Sturmian bounds for LiH₃⁵⁺ as a piece of the body-centred cubic lattice

Nuclei 1–4, of charges 1, 1, 1, 3, are fixed at (0,1,0), (1,0,1), (2,1,0) and (3,2,1), in units of 1/√3. An electron in ℝ³, at distances r₁, …, r₄ from them, has H = −½Δ − 1/r₁ − 1/r₂ − 1/r₃ − 3/r₄ in atomic units. We enclose its ground energy E.

Bounds are rounded outwards (lower ones down, upper ones up), and the ratios Mv/v up for E's lower bound and down for its upper one. Gaps and percentages of −E come from the printed bounds.

The point group is C₁, and no two sites are equivalent. The table gives the distances Rᵢⱼ, the potential of the other charges Zⱼ, and ⟨H⟩ (rounded up) in each nucleus's own 1s orbital. Distances, overlaps and matrices are shown rounded, but used unrounded.
site | to 1 | to 2 | to 3 | to 4 | Σ Zⱼ/Rᵢⱼ | 1s energy
1 | 0 | 1 | 1.15 | 1.91 | 3.43 | −3.37
2 | 1 | 0 | 1 | 1.63 | 3.84 | −3.61
3 | 1.15 | 1 | 0 | 1 | 4.87 | −4.09
4 | 1.91 | 1.63 | 1 | 0 | 2.13 | −6.62
Site 4 gives E ≤ −6.62, and merging all 6 units of charge gives E ≥ −18.

In the inner product of −½Δ + k²/2, k/rᵢ = Σₙ Pᵢₙ/n, where Pᵢₙ projects on the n² Sturmians of shell n about site i (hydrogen orbitals, all with exponent k). So H ≥ −k²/2 exactly when K = Σ ZᵢPᵢₙ/n is at most k (Birman–Schwinger). Past shell N, replacing 1/n by 1/(N+1) raises K and gives a lower bound on E, while replacing it by 0 gives an upper bound. As Σₙ Pᵢₙ = 1, either leaves a finite matrix.

For N = 1, K ≤ 3 + ½Σ ZᵢPᵢ₁, and that sum's nonzero eigenvalues are those of Mᵢⱼ = S(Rᵢⱼ)Zⱼ, with the overlap S(R) = (1+kR)e^(−kR). For a positive v, the top one lies between the least and greatest (Mv)ᵢ/vᵢ (Collatz–Wielandt). At k = 4.6, S(1) = 0.056, S(1.15) = 0.031, S(1.63) = 0.0047 and S(1.91) = 0.0015. Here are M and a v:
M | 1 | 2 | 3 | 4 | v | Mv/v
1 | 1 | 0.056 | 0.031 | 0.004 | 1 | 1.092
2 | 0.056 | 1 | 0.056 | 0.014 | 1 | 1.127
3 | 0.031 | 0.056 | 1 | 0.169 | 1 | 1.257
4 | 0.001 | 0.005 | 0.056 | 3 | 1 | 3.063
So K ≤ 3 + 3.063/2 ≤ 4.6, and E ≥ −10.58.
For the upper bound, K ≥ Σ ZᵢPᵢ₁. At k = 3, S(1) = 0.199, S(1.15) = 0.140, S(1.63) = 0.044 and S(1.91) = 0.022. Here are M and a v:
M | 1 | 2 | 3 | 4 | v | Mv/v
1 | 1 | 0.199 | 0.140 | 0.065 | 0 | –
2 | 0.199 | 1 | 0.199 | 0.132 | 0 | –
3 | 0.140 | 0.199 | 1 | 0.597 | 1 | 3.389
4 | 0.022 | 0.044 | 0.199 | 3 | 4 | 3.049
So K reaches 3.049 ≥ 3, and E ≤ −4.5.

More shells, with k tuned, give these bounds in interval arithmetic.
N | functions | tail 6/(N+1) | lower | upper | gap/(−E) | time
1 | 4 | 3 | −10.2 | −4.6 | 84% | 30 ms
2 | 20 | 2 | −8.11 | −5.23 | 43% | 30 ms
3 | 56 | 3/2 | −7.36 | −5.82 | 23% | 40 ms
4 | 120 | 6/5 | −7.04 | −6.19 | 13% | 60 ms
6 | 364 | 6/7 | −6.84 | −6.51 | 5.0% | 0.2 s
8 | 816 | 2/3 | −6.78 | −6.61 | 2.6% | 0.8 s
10 | 1540 | 6/11 | −6.746 | −6.652 | 1.4% | 4.1 s
From N = 6 to 10 the gap falls like N^−2.5. The upper bound passes site 4's −6.62 by N = 10. An uncertified Ritz calculation in 217 Gaussians gives −6.709.

A cut only misprices the weight beyond it. Here, uncertified, are the N = 10 trial state's weights ⟨Pᵢₙ⟩ in percent, the Gaussians' ⟨1/rᵢ⟩ = −∂E/∂Zᵢ, and the same derivative of the N = 2 lower bound.
site | n=1 | 2 | 3 | 4 | 5 | 6 | 7 | n>7 | ⟨1/rᵢ⟩ | at N=2
1 | 0.2 | 1.8 | 8.5 | 20.2 | 22.5 | 12.3 | 7.9 | 26.6 | 0.557 | 1.30
2 | 0.6 | 4.5 | 16.2 | 26.3 | 17.7 | 8.6 | 6.2 | 19.9 | 0.659 | 1.30
3 | 8.1 | 25.6 | 31.9 | 13.1 | 6.7 | 3.5 | 2.5 | 8.6 | 1.11 | 1.42
4 | 92.1 | 6.7 | 1.0 | 0.2 | <0.1 | <0.1 | <0.1 | <0.1 | 2.91 | 3.88
So ⟨−½Δ⟩ ≈ −6.709 + 0.557 + 0.659 + 1.11 + 3×2.91 ≈ 4.3. Cutting only some sites from 8 shells to 2 drops the lower bound from −6.772 to −7.269 for {1} (7.5% of −E), −7.193 for {2} (6.3%), −6.972 for {3} (3.0%) and −6.775 for {4} (0.045%).

Changing the charge of {4}, at N = 8:
charge | E
0.75 | [−3.0250, −3.0196]
1.5 | [−3.728, −3.717]
2.25 | [−4.885, −4.832]
3 | [−6.78, −6.61]
3.75 | [−9.33, −9.00]
4.5 | [−12.49, −11.95]
E is concave in it, with slope −⟨1/r₄⟩. So the chords from 3 to 2.25 and 3.75 prove 2.3 ≤ ⟨1/r₄⟩ ≤ 3.63.